A pentagon in the magnetic field B = 1

The vertices are (0, 0), (6, 0), (6, 3), (1, 3) and (0, 1). Bound the lowest eigenvalue λ₁ of the continuum (−i∇ − A)², with curl A = B and hard walls.

Bounds, including that on |A|, are rounded outwards (lower ones down, upper ones up). Percentages come from the printed bounds.

The flux is 1×17/2π = 2.71 quanta. Take A = B(−0.8y + 1.2, 0.2x − 0.6).

corner | A/B | squared
(0, 0) | (1.2, −0.6) | 1.8
(6, 0) | (1.2, 0.6) | 1.8
(6, 3) | (−1.2, 0.6) | 1.8
(1, 3) | (−1.2, −0.4) | 1.6
(0, 1) | (0.4, −0.6) | 0.52

So |A| ≤ 1.35B, and by the triangle inequality no √λₙ moves faster than 1.35 per unit of B. If the bound so carried for level n exceeds Ritz value n − 1, Lehmann–Goerisch restores tight lower bounds below n. Each step thus spends at least one level. At B = 0, where Lehmann–Goerisch starts the chain from Liu's bound on a higher level, 1.4089 ≤ λ₁ ≤ 1.4090. Each row carries one bound to the next field, checks it against the Ritz value below it, and encloses λ₁ there.

at the old B | new B | carried bound | Ritz | λ₁
λ₁₆ ≥ 15.16 | 0.05 | (√15.16 − 0.0675)² ≥ 14.63 | λ₁₅ ≤ 14.41 | 1.409 to 1.410
λ₁₅ ≥ 14.27 | 0.15 | (√14.27 − 0.135)² ≥ 13.26 | λ₁₄ ≤ 13.15 | 1.413 to 1.414
λ₁₄ ≥ 13.06 | 0.2 | (√13.06 − 0.0675)² ≥ 12.57 | λ₁₃ ≤ 12.48 | 1.417 to 1.418
λ₁₃ ≥ 12.40 | 0.3 | (√12.40 − 0.135)² ≥ 11.46 | λ₁₂ ≤ 11.37 | 1.429 to 1.430
λ₁₂ ≥ 11.30 | 0.32 | (√11.30 − 0.027)² ≥ 11.11 | λ₁₁ ≤ 11.01 | 1.431 to 1.432
λ₁₁ ≥ 10.95 | 0.38 | (√10.95 − 0.081)² ≥ 10.42 | λ₁₀ ≤ 10.33 | 1.441 to 1.442
λ₁₀ ≥ 10.30 | 0.44 | (√10.30 − 0.081)² ≥ 9.786 | λ₉ ≤ 9.712 | 1.452 to 1.453
λ₉ ≥ 9.667 | 0.63 | (√9.667 − 0.2565)² ≥ 8.137 | λ₈ ≤ 8.096 | 1.497 to 1.498
λ₈ ≥ 8.064 | 0.71 | (√8.064 − 0.108)² ≥ 7.462 | λ₇ ≤ 7.371 | 1.520 to 1.521
λ₇ ≥ 7.349 | 0.86 | (√7.349 − 0.2025)² ≥ 6.292 | λ₆ ≤ 6.207 | 1.571 to 1.572
λ₆ ≥ 6.201 | 0.97 | (√6.201 − 0.1485)² ≥ 5.483 | λ₅ ≤ 5.443 | 1.615 to 1.616
λ₅ ≥ 5.436 | 1 | (√5.436 − 0.0405)² ≥ 5.248 | λ₄ ≤ 5.000 | 1.62796 to 1.62798

After 12 steps with 591 quintic functions (2.0 s), 1.62796 ≤ λ₁ ≤ 1.62798, a width of 0.0091% of the magnetic shift, which is about 1.62798 − 1.4089 = 0.21908. Also 2.363 ≤ λ₂ ≤ 2.364 and 3.538 ≤ λ₃ ≤ 3.539. The Landau bound λ₁ ≥ B reaches 61% of λ₁, and the diamagnetic bound, which is the field-free 1.4089, reaches 87%. Uncertified, the field-free state has the position covariance C ≈ [1.04, 0.016; 0.016, 0.293], so its shift B² det C/tr C ≈ 0.228 in the best linear gauge is 1.04 times the true one.